Seven quantum particles joined as a network of 12 bonds: bounds from springs

Seven distinguishable particles of mass 1, except that number 2 has mass 2, move in the three-dimensional continuum at zero total momentum. They are bonded along 14, 15, 17, 26, 27, 34, 35, 36, 46, 47, 56, 57, and H = Σpᵢ²/2mᵢ + Σ_bonds v(r), with ħ = 1. Bound the ground-state energy E for v = ln r and v = r.

Bounds are rounded outwards (lower ones down, upper ones up), and the constants in their formulas in the safe direction. Percentages come from the printed numbers.

If the kinetic energy is at least Σap², with each p conjugate to its bond, then E is at least the sum of the lowest levels e(a) of ap² + v. The naive split divides each particle's 1/2m equally among its bonds. Any springs kr²/2 on the bonds give a split that wastes nothing: if their ground state has ⟨r²⟩ = (3/2)D on a bond, then a = kD²/2 and p = Σₗ⟨rₗ·r⟩pₗ/⟨r²⟩ (optimized Hall–Post). In the tables D, a and e are rounded down in turn, and sums count each bond of a row. For k = 1 the normal modes' z = ω² solve (z − 4)(z² − 7z + 11)(z³ − 12z² + 41z − 32) = 0, and are 1.10, 2.38, 4, 4.60, 4.62, 6.29, so Σω = ΣD ≈ 11.4.
bonds | naive a | D | a
14, 15, 34, 35 | 1/6 + 1/8 = 7/24 | 0.979765 | 0.479969
17, 36 | 1/6 + 1/8 = 7/24 | 0.962985 | 0.463670
26, 27 | 1/8 + 1/8 = 1/4 | 0.917157 | 0.420588
46, 47, 56, 57 | 1/8 + 1/8 = 1/4 | 0.929493 | 0.431978

For v = ln r, scaling gives e(a) ≥ 1.04433 + (ln a)/2. The best springs obey k ∝ 1/D, solved by iteration (0.06 s) and rounded.
bond | naive e | e at k = 1 | tuned k | D | a | e
14 (×4) | 0.4282 | 0.67731 | 0.9 | 1.02372 | 0.47160 | 0.66851
17 (×2) | 0.4282 | 0.66003 | 0.92 | 0.99932 | 0.45937 | 0.65538
26 (×2) | 0.3511 | 0.61127 | 1 | 0.92240 | 0.42541 | 0.61697
46 (×4) | 0.3511 | 0.62463 | 0.97 | 0.95185 | 0.43941 | 0.63316
Summing over bonds gives E ≥ 4.6758 (naive), 7.75036 (k = 1) and 7.75138 (tuned k). Parabolas α + 0.523 kr²/2 that touch v lie above it, so envelope theory gives Σα + (3/2)Σω ≤ −1.7559 + 16.5933 × √0.523, and E ≤ 10.2442. A Gaussian with variances sD has ⟨H⟩ ≤ 4.1484/s + 6 ln s + 4.2446, so E ≤ 8.0304 at s = 0.691. Write it as exp(−ρ²/4s). Any function of this hyperradius ρ sees at most −0.92187∇² + 12 ln ρ − 12.758 in 18 dimensions, the operator that reproduces those terms, so E ≤ 7.9753.
Thus 7.75138 ≤ E ≤ 7.9753. Relative to ⟨T⟩ = 6, the three splits fall short by 55%, 3.7% and 3.7%, and the envelope misses by 38%. Tuning the springs closes under 1% of the gap left at k = 1.

For v = r, scaling gives e(a) ≥ 2.3381 a^(1/3). The best springs obey k ∝ 1/√D, solved by iteration (0.06 s) and rounded.
bond | naive e | e at k = 1 | tuned k | D | a | e
14 (×4) | 1.550 | 1.83063 | 0.96 | 0.996306 | 0.476460 | 1.82615
17 (×2) | 1.550 | 1.80967 | 0.97 | 0.976295 | 0.462278 | 1.80785
26 (×2) | 1.472 | 1.75178 | 1 | 0.919001 | 0.422281 | 1.75413
46 (×4) | 1.472 | 1.76746 | 0.99 | 0.937547 | 0.435102 | 1.77171
Summing over bonds gives E ≥ 18.132 (naive), 21.51526 (k = 1) and 21.51540 (tuned k). Parabolas α + 0.808 kr²/2 that touch v lie above it, so envelope theory gives Σα + (3/2)Σω ≤ 7.593 + 16.906 × √0.808, and E ≤ 22.790. A Gaussian with variances sD has ⟨H⟩ ≤ 4.2265/s + 18.765 √s, so E ≤ 21.578 at s = 0.588. Functions of its hyperradius see at most −0.93923∇² + 4.4848 ρ in 18 dimensions, so E ≤ 21.564.
Thus 21.51540 ≤ E ≤ 21.564. Relative to the best upper bound, the three splits fall short by 16%, 0.23% and 0.23%, and the envelope misses by 5.7%. Tuning the springs closes under 1% of the gap left at k = 1.